Glauber dynamics of a lattice gas on the breathing kagome lattice

Every site of the breathing kagome lattice (each site has 2 up-triangle bonds and 2 down-triangle bonds) has a particle (●) or none (○). A configuration's weight has a factor 3/2 per up-triangle bond with both ends occupied, 1/3 per down-triangle bond with both ends occupied and 2 per particle. At rate 1 each site is redrawn given the rest. Bound the generator's least nonzero decay rate Δ, for all large periodic systems whose sides are multiples of 6 cells.

All bounds and ranges are rounded outwards (lower limits down, upper ones up). The percentage width comes from the printed bounds.

Dobrushin's bound. A one-site difference between two coupled copies heals at rate 1. It spreads to a neighbour no faster than its influence, the total variation by which it changes that neighbour's law. So Δ ≥ 1 − Σ influence. Throughout, outside neighbours are treated as independent, even if shared or adjacent, which only adds cases. A site's law, as one neighbour (the partner) changes, with one row for each value of its odds:
other neighbours | odds ●:○ without the partner | P(●) if the partner is ●, ○ | influence
up-triangle bond:
up-triangle ●, down-triangle ●● | 1:3 | 1/3, 1/4 | 1/12
up-triangle ●, down-triangle ●○ | 1:1 | 3/5, 1/2 | 1/10
up-triangle ●, down-triangle ○○ | 3:1 | 9/11, 3/4 | 3/44
up-triangle ○, down-triangle ●● | 2:9 | 1/4, 2/11 | 3/44
up-triangle ○, down-triangle ●○ | 2:3 | 1/2, 2/5 | 1/10
up-triangle ○, down-triangle ○○ | 2:1 | 3/4, 2/3 | 1/12
down-triangle bond:
up-triangle ●●, down-triangle ● | 3:2 | 1/3, 3/5 | 4/15
up-triangle ●●, down-triangle ○ | 9:2 | 3/5, 9/11 | 12/55
up-triangle ●○, down-triangle ● | 1:1 | 1/4, 1/2 | 1/4
up-triangle ●○, down-triangle ○ | 3:1 | 1/2, 3/4 | 1/4
up-triangle ○○, down-triangle ● | 2:3 | 2/11, 2/5 | 12/55
up-triangle ○○, down-triangle ○ | 2:1 | 2/5, 2/3 | 4/15
Here 1 − (2·0.1 + 2·4/15) gives Δ ≥ 4/15.

Pairs. Minus the generator is a sum H of projectors hₓ = 1 − (conditional average over site x), which commute unless adjacent, so H² ≥ H + Σ{h,h′} over bonds. Also {h,h′} ≥ −c(h + h′), with c the two sites' maximal correlation given the rest. The largest distinct values:
bond | their odds without each other | joint weights | c²
up-triangle | 1:1, 1:1 | [[3,2], [2,2]] | 2²/(5·4·5·4) = 1/100
down-triangle | 3:2, 3:2 | [[3,6], [6,4]] | 24²/(9·10·9·10) = 16/225
So the largest c on each bond equals the largest influence, and this gains nothing on Dobrushin.

The coefficient of h may depend on the other sites, which h leaves alone. An exact check shows {h,h′} + ah + a′h′ ≥ 0 with these a, listed by the site's odds without its partner, for partner ●, ○:
down-triangle bond: 3:2 → 0.26, 0.28; 9:2 → 0.21, 0.28; 1:1 → 0.27, 0.25; 3:1 → 0.25, 0.27; 2:3 → 0.28, 0.21; 2:1 → 0.28, 0.26
up-triangle bond: 1:3 → 0.09, 0.09; 3:1 → 0.08, 0.07; 2:9 → 0.07, 0.08; 2:3 → 0.1, 0.11; 2:1 → 0.09, 0.09; 1:1 → 0.11, 0.1
Over its bonds, a site's a add up, for example, to 2·0.26 + 2·0.09 = 0.7 amid up-triangle ●●, down-triangle ●●; 0.28 + 0.21 + 2·0.11 = 0.71 amid up-triangle ●●, down-triangle ●○; 2·0.27 + 0.09 + 0.07 = 0.7 amid up-triangle ●○, down-triangle ●●; 0.25 + 0.25 + 0.1 + 0.1 = 0.7 amid up-triangle ●○, down-triangle ●○; 2·0.27 + 0.07 + 0.09 = 0.7 amid up-triangle ●○, down-triangle ○○; 2·0.28 + 2·0.08 = 0.72 amid up-triangle ○○, down-triangle ●●; 0.21 + 0.28 + 2·0.11 = 0.71 amid up-triangle ○○, down-triangle ●○; 2·0.26 + 2·0.09 = 0.7 amid up-triangle ○○, down-triangle ○○. The largest possible sum is 0.72, so Δ ≥ 0.28.

Clusters. A semidefinite program shares the products in H² among the bonds and the connected sets of k sites, so that each set's Σb{h,h′} + Σah is ≥ 0 for every boundary. Then Δ ≥ 1 − Σa, summed over the sets that contain a site.
k | shapes | boundary cases | Δ ≥ (each a constant) | Δ ≥ (each a depends on the neighbours) | unknowns in the latter | seconds
2 | 2 | 42 | 0.266 | 0.317 | 24 | 0.03
3 | 3 | 206 | 0.554 | 0.5675 | 87 | 0.3
4 | 4 | 786 | 0.560 | 0.5697 | 168 | 6
Without the positive products of non-neighbours, k = 4 gives 0.5690.

Upper bound. Δ ≤ ⟨H²⟩/⟨H⟩ for any test function. Take Σεₓuₓ, with u = 1, 0 on ●, ○ and ε having phases in multiples of π/3 whose differences have mean cosine 1 on up-triangle bonds and −1/2 on down-triangle bonds (averaging over the pattern's symmetric images gives every such bond that mean). With dₓ = hₓuₓ, the ratio is 1 + 2Σ_bonds Re(ε*ε′)⟨dd′⟩/Σ_sites |ε|²⟨d²⟩. Each average lies between its extremes over all boundary conditions of a surrounding patch:
patch | ⟨d²⟩ | ⟨dd′⟩ up-triangle | ⟨dd′⟩ down-triangle | Δ ≤
7 sites (0.01 s) | 0.217 to 0.222 | −0.0201 to −0.0193 | 0.0529 to 0.0547 | 0.588
10 sites (0.02 s) | 0.218 to 0.222 | −0.0201 to −0.0196 | 0.0532 to 0.0545 | 0.584
14 sites (0.03 s) | 0.2198 to 0.2208 | −0.02 to −0.0197 | 0.0537 to 0.0543 | 0.5784
20 sites (0.5 s) | 0.2202 to 0.2206 | −0.01991 to −0.01983 | 0.05394 to 0.05402 | 0.5758
Per cell, the last is 1 + (−6·0.01983 − 3·0.05394)/(3·0.2206). So 0.5697 ≤ Δ ≤ 0.5758, a width of 1.1% of the upper bound.